Density-matrix conditions for a 10-site piece of the triangular lattice in the Hubbard model

The sites, with one orbital each, lie on a triangular grid:

 1   2   3       4
   5   6   7   8   9
            10

The 15 nearest-neighbour bonds are 1–2–3, 5–6–7–8–9, 1–5, 2–5, 2–6, 3–6, 3–7, 4–8, 4–9, 7–10 and 8–10. The Hamiltonian is H = −t Σ hᵢⱼ + U Σ nᵢ↑nᵢ↓, where hᵢⱼ = Σσ (c†ᵢσ cⱼσ + h.c.) hops along a bond. Here t = 1 and U = 3, so energies are in units of t.

We bound E₀, the lowest energy of this finite lattice model with 11 electrons and any spin, by minimizing ⟨H⟩ under conditions that every two-electron density matrix obeys. The dual solutions are verified in interval arithmetic.

Bounds are rounded outwards (lower ones down, upper ones up). Gaps, gains and their percentages come from the printed numbers.

The one-electron levels are −3.312, −2.463, −1.313, −0.468, 0.460, 1 (twice), 1.480, 1.599 and 2.016, so 11 free electrons leave an open shell, with one in the two orbitals at 1. The best determinant found gives E₀ ≤ −4.760 and a Lanczos vector of spin 1/2 over 52,920 determinants gives E₀ ≤ −5.655, a correlation energy of 0.895.

Averaged over spin rotations and the symmetry (4↔9), the one- and two-electron density matrices have 1883 distinct entries, which fix ⟨H⟩ and are tied by ⟨Σnᵢ⟩ = 11 and ⟨c†c(Σnᵢ − 11)⟩ = 0. Condition D asks for ⟨A†A⟩ ≥ 0 for every combination A of products cc, which gives blocks of 55 singlet and 45 triplet pairs. Alone, it lets all 55 electron pairs take the ground state of two electrons with the one-body terms divided by 10. That energy is at least −0.5955 for a singlet and −0.5775 for a triplet, so E₀ ≥ 55×(−0.5955) = −32.7525. This puts 9.23 electrons in one orbital.

Q does the same for c†c†, and G for c†c less a constant, with 100 charge and 100 spin operators. T1 and T2 ask for ⟨A†A + AA†⟩ ≥ 0 with A made of ccc or of c†cc, in which three-electron terms cancel. Here their terms lie on at most two sites or on one of the 22 connected triples. Symmetry splits the blocks further.

conditions | largest block | seconds | E₀ ≥ | gap/correlation energy
DQ | 46 | 2.8 | −7.619 | 219%
DG | 82 | 4.0 | −6.520 | 97%
DQG | 82 | 4.2 | −6.159 | 56%
DQG + T1 | 112 | 6.5 | −6.052 | 44%
DQG + T2 terms within a bond | 90 | 4.6 | −6.157 | 56%
DQG + T2 terms on any two sites | 228 | 7.7 | −6.089 | 48%
DQG + T1 + T2 | 345 | 23 | −5.878 | 25%

The optima found violate the missing conditions by these lowest eigenvalues, for A with a unit vector of coefficients over distinct products of spin orbitals.

optimum | Q (singlet, triplet) | G (charge, spin) | T1 (spin ½, 3/2) | T2 (spin ½, 3/2)
D | −4.3, −4.3 | −15, −42 | −3.7, −3.2 | −26, −26
DQ | imposed | −0.37, −0.36 | −0.10, −0.045 | −0.45, −0.40
DG | −0.087, −0.025 | imposed | −0.064, −0.0061 | −0.089, −0.039
DQG | imposed | imposed | −0.039, −0.0073 | −0.041, −0.032
DQG + T1 | imposed | imposed | imposed | −0.021, −0.030

A most violated T2 operator at the DQG optimum has 1%, 70% and 29% of its weight on one, two and three sites. Of the 0.281 that T1 and T2 gain together, T1 alone brings 38% and T2 within bonds 1%. Taking one block out of DQG lowers its unrounded bound by 0.301 for G's spin block, 0.235 for Q's singlets, 0.124 for D's singlets, 0.049 for G's charge block and 0.036 for Q's triplets, and by under 0.001 for D's triplets. Some of the uncertified optimal moments compare with the symmetry-averaged trial state's as follows.

moment | DQ | DQG | all five | trial state
⟨n₁⟩ | 1.120 | 1.134 | 1.120 | 1.083
⟨n₂⟩ | 1.083 | 1.073 | 1.056 | 1.024
⟨n₃⟩ | 1.159 | 1.148 | 1.164 | 1.175
⟨n₄⟩ | 1.081 | 1.127 | 1.135 | 1.199
⟨n₅⟩ | 1.168 | 1.153 | 1.167 | 1.184
⟨n₁↑n₁↓⟩ | 0.143 | 0.185 | 0.193 | 0.181
⟨n₂↑n₂↓⟩ | 0.130 | 0.165 | 0.170 | 0.164
⟨n₃↑n₃↓⟩ | 0.185 | 0.211 | 0.234 | 0.250
⟨n₄↑n₄↓⟩ | 0.110 | 0.172 | 0.189 | 0.228
⟨n₅↑n₅↓⟩ | 0.193 | 0.212 | 0.232 | 0.248
⟨h₁₂⟩ | 1.101 | 0.956 | 1.055 | 1.236
⟨h₁₅⟩ | 0.714 | 0.733 | 0.700 | 0.638
⟨h₂₃⟩ | 1.145 | 0.985 | 1.026 | 1.045
⟨h₂₅⟩ | 0.341 | 0.441 | 0.390 | 0.302
⟨h₂₆⟩ | 0.199 | 0.332 | 0.318 | 0.275
⟨S₁·S₂⟩ | −0.547 | −0.221 | −0.255 | −0.340
⟨S₁·S₅⟩ | −0.196 | −0.113 | −0.083 | −0.065
⟨S₂·S₃⟩ | −0.514 | −0.221 | −0.237 | −0.233
⟨S₂·S₅⟩ | −0.0004 | −0.002 | 0.015 | 0.039
natural occupation 5 | 1.789 | 1.555 | 1.633 | 1.750
natural occupation 6 | 0.626 | 0.777 | 0.807 | 1.000
natural occupation 7 | 0.504 | 0.608 | 0.469 | 0.207

As U varies, the first three rungs give these lower bounds.

U | best determinant | trial spin | E₀ ≤ | DQ | DG | DQG | last gap/correlation energy
−4 | −26.737 | 1/2 | −27.912 | −149.412 | −29.609 | −29.246 | 114%
1 | −10.216 | 1/2 | −10.361 | −10.834 | −10.500 | −10.416 | 38%
2 | −7.310 | 1/2 | −7.856 | −9.089 | −8.316 | −8.093 | 43%
4 | −2.635 | 1/2 | −3.724 | −6.297 | −4.999 | −4.500 | 71%
8 | 3.580 | 1/2 | 2.293 | −1.623 | −0.417 | 0.810 | 115%
16 | 12.292 | 1/2 | 11.583 | 6.856 | 5.959 | 9.612 | 278%